Exact dimer ground states of a spin-½ chain with one dimer and a lone spin per cell

Each cell n ∈ ℤ has spins aₙ, bₙ and cₙ of length ½ (ħ = 1), in that order. With Tₙ = aₙ + bₙ,

H = D + λV, D = Σₙ 0.5 Tₙ², V = Σₙ [aₙ·Tₙ₊₁ + cₙ·Tₙ₊₁ + 2 cₙ·Tₙ + cₙ₊₁·Tₙ].

Singlets on these dimers have energy 0. Bracket the range −λ₋ ≤ λ ≤ λ₊ in which no state is lower.

Bounds are rounded outwards (lower ones down, upper ones up). Percentages come from the printed bounds.

If C is a spin, or a sum of spins, outside a dimer of total spin T, and has length at most ℓ, then −r T²/2 ≤ C·T ≤ ℓ T²/2, with r = 1 for ℓ = ½ and ℓ + 1 otherwise, the triplet being the worst case. H ≥ 0 as long as each dimer's term in D pays for its terms in λV.

For λ > 0, the terms of V, grouped by dimer, obey (aₙ₋₁ + cₙ₋₁ + cₙ + cₙ₊₁)·Tₙ + cₙ·Tₙ ≥ −(3 + 1) Tₙ²/2, so λ₊ ≥ 1/4.

Any state with ⟨λV⟩ < 0 wins once |λ| > ⟨D⟩/|⟨V⟩|. Trial states that gained little or nothing are left out. As a product state that repeats every two cells, couple a₁ with b₁ to a singlet, so that ⟨a₁·b₁⟩ = −3/4; likewise c₁ with a₂; likewise b₂ with c₂. Per cell this has ⟨D⟩ = 3/8 and ⟨V⟩ = −9/8, so λ₊ ≤ 1/3. The best state of a finite run, with singlets and unpolarized lone spins elsewhere, gives λ₊ ≤ 0.3127 on a₁…c₂ (total spin 0), 0.2929 on c₁…c₃ (½), 0.2805 on a₁…c₃ (½), 0.2794 on c₁…c₄ (0) and 0.2787 on a₁…c₄ (0). Sharing each term among its copies in a cluster, equally or optimally, gives these lower bounds on λ₊:

best cluster tried of each length | equal shares | optimized | short of 0.2787 by | time
a₁…c₂ | 0.222 | 0.233 | 16% | 0.04 s
c₁…c₃ | 0.233 | 0.260 | 6.7% | 0.05 s
b₁…c₃ | 0.233 | 0.260 | 6.7% | 0.06 s
a₁…c₃ | 0.224 | 0.2697 | 3.2% | 0.1 s
c₁…c₄ | 0.242 | 0.2719 | 2.4% | 0.2 s
b₁…c₄ | 0.242 | 0.2719 | 2.4% | 0.5 s
a₁…c₄ | 0.239 | 0.2746 | 1.5% | 4 s

So 0.2746 ≤ λ₊ ≤ 0.2787. The lower bound comes from the row a₁…c₄, and the upper from the finite run a₁…c₄, by separate certificates that are not printed.

For λ < 0, the terms of −V, grouped by dimer, obey −(aₙ₋₁ + cₙ₋₁ + cₙ + cₙ₊₁)·Tₙ − cₙ·Tₙ ≥ −(2 + 1/2) Tₙ²/2, so λ₋ ≥ 2/5.

As a product state that repeats every cell, point a₁, b₁, c₁ up. Per cell this has ⟨D⟩ = 1 and ⟨V⟩ = 5/2, so λ₋ ≤ 2/5. So λ₋ = 2/5 exactly.